Extinction rate of a population with splitting, pair reproduction and erosion

Each site of an infinite chain is empty (0) or holds a particle (1). Strings of adjacent sites change as follows:
1 → 0 at rate 1
010 → 101 at rate 0.5
110 → 111 and 011 → 111 at rate 1 each
10 → 00 and 01 → 00 at rate 2 each
Bound the gap α above the empty state: the supremum of the rates at which the mean particle number decays exponentially from every finite start.

Bounds are rounded outwards (lower ones down, upper ones up). Percentages come from the printed bounds.

Let [w] count the occurrences of a pattern w, with * for any site, and let a prime denote the expected rate of change. Empty sites can be eliminated, as in [10] = [1] − [11]. Then
[1]′ = −4.5[1] + 5[11] − 1.5[111]
[11]′ = −4[11] + [1*1] + [111] + 0.5[1*11] + 0.5[11*1] − [1111]
[1*1]′ = 0.5[1] + [11] − 11[1*1] + 3.5[111] + [1**1] + 2[1*11] + 2[11*1] − [1111] + 0.5[1**11] − 0.5[1*111] + 0.5[11**1] − 0.5[111*1]

Lower bounds. These equations need not close. It is enough to find a combination F, at least a multiple of the particle number, with F′ ≤ −γF in every finite configuration; then α ≥ γ.
- F = [1] has F′ = −4.5[1] + 5[11] − 1.5[111]. On the configurations 1, 11, 101, 111, 1001, 1011, 1101, 1111, −F′/F is 4.50, 2.00, 4.50, 1.67, 4.50, 2.83, 2.83, 1.50. In general −F′ − F = 2[01] + 1.5[010] ≥ 0, so α ≥ 1.
- F = 3[1] + 8[11] has F′ = −13.5[1] − 17[11] + 8[1*1] + 3.5[111] + 4[1*11] + 4[11*1] − 8[1111]. On the configurations 1, 11, 101, 111, 1001, 1011, 1101, 1111, −F′/F is 4.50, 3.14, 3.17, 2.52, 4.50, 2.68, 2.68, 2.28. In general −F′ − 1.72F = 0.08[1] + 0.26[01] + 8[001] + 3.5[011] + 4[0011] + 4[1100] ≥ 0, so α ≥ 1.72.
- F = 2[1] + 30[11] + 3[1*1] = 2[1] + 30[11] + 3[101] + 3[111] has F′ = −7.5[1] − 107[11] − 3[1*1] + 37.5[111] + 3[1**1] + 21[1*11] + 21[11*1] − 33[1111] + 1.5[1**11] − 1.5[1*111] + 1.5[11**1] − 1.5[111*1]. On the configurations 1, 11, 101, 111, 1001, 1011, 1101, 1111, −F′/F is 3.75, 3.59, 2.57, 2.93, 3.00, 2.78, 2.78, 2.60. In general −F′ − 1.94F = 0.1[1] + 0.52[01] + 1.5[011] + 3[0001] + 25.5[0011] + 0.18[0101] + 12[0111] + 22.32[1100] + 1.5[00011] + 3[01011] + 1.5[11000] ≥ 0, so α ≥ 1.94.

Upper bounds. Ending the process once its particles span more than 3 sites only speeds the decay. The shapes 1, 11, 101, 111 then have the generator G = [[−5.5,0,0.5,0], [6,−8,0,2], [10,0,−11,0], [0,6,1,−9]]. The vector f = (2, 24, 3, 34) has −Gf = (9.5, 112, 13, 159) ≤ 4.75f, so α ≤ 4.75. Widths 2, 4, 6, 9, 12 with f optimized give 5.50, 3.73, 3.07, 2.925, 2.918 (the last in 4 s).

An F with F′ ≥ −γF likewise gives α ≤ γ. Linear programs over the patterns up to each length, verified in integers, give:
length | α ≥ | α ≤ | seconds
1 | 1.00 | 4.50 | 0.2
2 | 1.73 | 4.50 | 0.2
3 | 1.95 | 3.17 | 0.2
4 | 2.22 | 2.983 | 0.3
5 | 2.48 | 2.934 | 0.4
6 | 2.69 | 2.921 | 0.9
8 | 2.883 | 2.917 | 47

So 2.883 ≤ α ≤ 2.917, a width of 1.2% of the upper bound. Counts of single sites reach 34% of the upper bound.